Weighted clusters for the transverse-field Ising antiferromagnet on the pendant-spin ruby lattice, J = (1, 1, 1), h = 0.6

Spins 1/2 with Pauli matrices X, Y, Z sit on the infinite ruby lattice with one extra site hanging from every site. Its 2D cell has twelve sites (A1 to A6, B1 to B6), and A4(0,1) is A4 shifted by (0,1) cells. Each cell's 18 bonds form three symmetry classes:
class 1, J₁ = 1: A1–A3, A1–A6, A2–A4, A2–A5, A3–A6, A4–A5 (making triangles)
class 2, J₂ = 1: A1–A2, A1–A4(0,1), A2–A3(−1,0), A3–A5(0,1), A4–A6(−1,0), A5–A6 (making hexagons)
class 3, J₃ = 1: A1–B1, A2–B2, A3–B6, A4–B3, A5–B4, A6–B5 (to the pendant sites, making dimers)
H = Σ J ZᵢZⱼ − h Σ Xᵢ counts each bond once, with h = 0.6. Bound the ground-state energy per site, e.

Bounds are rounded outwards (lower ones down, upper ones up). Gaps and percentages come from the printed numbers.

Let z₁, z₂, z₃ be the means of ⟨ZZ⟩ over each class and x(A), x(B) those of ⟨X⟩ over each letter's sites. Then e = 0.5 z₁ + 0.5 z₂ + 0.5 z₃ − 0.3 x(A) − 0.3 x(B). A site's X term anticommutes with its half of its bonds, of norm 2.5 at an A site and 0.5 at a B site. Their squares add, so e ≥ −(1/2)√(0.6² + 2.5²) − (1/2)√(0.6² + 0.5²) ≥ −1.6761.

Any state bounds e from above. These repeat a unit along the given cell vectors, perhaps with commuting or disjoint gates on top, so that interval arithmetic can evaluate them on the infinite lattice.
optimized unit | repeated by | e ≤
24 unentangled spins | (1,0) (1,−2) | −1.2768
24 spins with 36 commuting gates exp(−iθSᶻSᶻ), one a bond, in local axes | (1,0) (1,−2) | −1.2778
two 12-site clusters | (1,0) (1,−2) | −1.2778
two 12-site clusters joined by four 4-site gates | (1,0) (1,−2) | −1.2779

For Anderson's cluster bound, spread one cell's total couplings, 6 for z₁, 6 for z₂, 6 for z₃, −3.6 for x(A) and −3.6 for x(B), over the matching terms in a cluster, to make an operator W. Averaged over its symmetry copies, ⟨W⟩ = 12e in the ground state, so e ≥ λ/12 for its lowest eigenvalue λ. The weights can be tuned, and other terms added with weights that cancel over equivalent places, since neither changes that average. These are five of 35 clusters tried with tuned weights, each the best trade-off of bound and simplicity in its size range, except III, picked as a weaker contrast:
I, A1 with its five neighbours and two further sites: A1, B1, A3, A6, A2, A4(0,1), A5, A5(0,1)
II, a class-2 bond with its eight neighbours: A1, A2, A5, A6, A3, A4, B1, B2, A3(−1,0), A4(0,1)
III, a square with six of its ten neighbours: A1, A2, A5, A6, A3, A4, B1, B2, B4, B5
IV, a square with seven of its ten neighbours: A1, A2, A5, A6, A3, B2, B4, B1, B5, A3(−1,0), A3(0,−1)
V, B1 with its one neighbour and eleven further sites: B1, A1, A2, A4(0,1), A3(−1,0), A6(−1,1), A5(−1,1), A3, A6, A5, A5(0,1), A2(1,0), A4(1,0)

The table has certified lower bounds on e, with the number of free weights in brackets. The gap is from a row's best bound to the best trial state's energy, relative to that energy's magnitude, 1.2779.
cluster | sites | bonds by class | equal weights | tuned weights | added pair terms | added three-site terms | gap | seconds
I | 8 | 5+4+1 | −1.4157 | −1.2842 (6) | −1.2828 (18) | −1.2817 (57) | 0.30% | 1
II | 10 | 6+4+2 | −1.3471 | −1.2813 (7) | −1.2802 (30) | −1.2788 (126) | 0.070% | 13
III | 10 | 6+2+4 | −1.3621 | −1.2868 (2) | −1.2867 (7) | −1.2859 (18) | 0.63% | 0.7
IV | 11 | 4+4+4 | −1.4005 | −1.2818 (8) | −1.2813 (37) | not run | 0.27% | 2
V | 13 | 6+10+1 | −1.3770 | −1.2820 (13) | −1.2794 (75) | not run | 0.12% | 60
On II, tuned weights close 95% of the gap from −1.3471, added pair terms 1.6% and added three-site terms 2.0%. The 8 sites of I beat the 10 of III by 0.0042.

Number the sites of II from 1 to 10. Each row's terms share its weight evenly.
for | terms | equal weight | mean in a ground state of that W | tuned weight
z₁ | 1–4, 2–3 | 2 | −0.952 | 2.02
z₁ | 1–5, 2–6 | 2 | −0.054 | 2.01
z₁ | 3–6, 4–5 | 2 | 0.019 | 1.97
z₂ | 1–2 | 1.5 | −0.992 | 3.94
z₂ | 1–10, 2–9 | 3 | −0.954 | 2.06
z₂ | 3–4 | 1.5 | −0.946 | 0
z₃ | 1–7, 2–8 | 6 | −0.854 | 6
x(A) | 1, 2 | −0.9 | 0.079 | −3.21
x(A) | 3, 4 | −0.9 | 0.233 | 0
x(A) | 5, 6 | −0.9 | 0.991 | 0
x(A) | 9, 10 | −0.9 | 0.290 | −0.39
x(B) | 7, 8 | −3.6 | 0.517 | −3.6
Equal weights let z₁ be −0.952 on 1–4 but 0.019 on the equivalent 3–6. Tuning gives these two terms the weights 1.0 and 0.99, and both means become −0.330 in a mixture of the tuned W's lowest states. With these rounded weights, interval Cholesky factorization proves W ≥ −15.3817, so e ≥ −1.2819. The table's −1.2813 comes from a separate certificate, with the weights tuned to seven decimals.

That optimum still tells apart operators that the lattice makes equivalent. Added terms equalize the set below, the best of up to four tried, using two of the 23 further free weights.
added terms | mean beforehand | weight
X₁X₂ | 0.080 | 0.072
X₁X₁₀, X₂X₉ | 0.066 | −0.159
X₃X₄ | 0.655 | 0.087
The twelve earlier weights are now 2.023, 1.998, 1.979, 3.675, 1.023, 1.302, 6, −2.764, −0.695, −0.001, −0.14, −3.6. With this rounding, W ≥ −15.3658, so e ≥ −1.2805, a gain of 0.0014. The table's −1.2802 comes from a separate certificate, with all 30 free weights tuned to seven decimals.

The best lower bound is the table's entry for II with added three-site terms, whose certificate isn't printed. So −1.2788 ≤ e ≤ −1.2779. Diagonalizing 12 sites with periods (1,0) (0,1) gives an uncertified −1.0283, which the upper bound rules out for the infinite lattice.

Retuning cluster II, without added terms, at other values of h gives these bounds, beside some of its uncertified means:
h | e ≥ | x(A) | x(B)
0 | −1.1667 | 0.00 | 0.00
0.2 | −1.1798 | 0.06 | 0.20
0.4 | −1.2184 | 0.13 | 0.38
0.8 | −1.3672 | 0.31 | 0.66
1 | −1.4748 | 0.42 | 0.76
1.4 | −1.7439 | 0.61 | 0.88
Used as a trial state at another h, the original ground state has energy e + (−0.5 x(A) − 0.5 x(B))(h − 0.6), which can't be below that row's bound. Since e ≤ −1.2779, h = 0.8 gives 0.5 x(A) + 0.5 x(B) ≤ (−1.3672 + 1.2779)/(−0.2) ≤ 0.447 and h = 0.4 gives 0.5 x(A) + 0.5 x(B) ≥ (−1.2184 + 1.2779)/0.2 ≥ 0.297.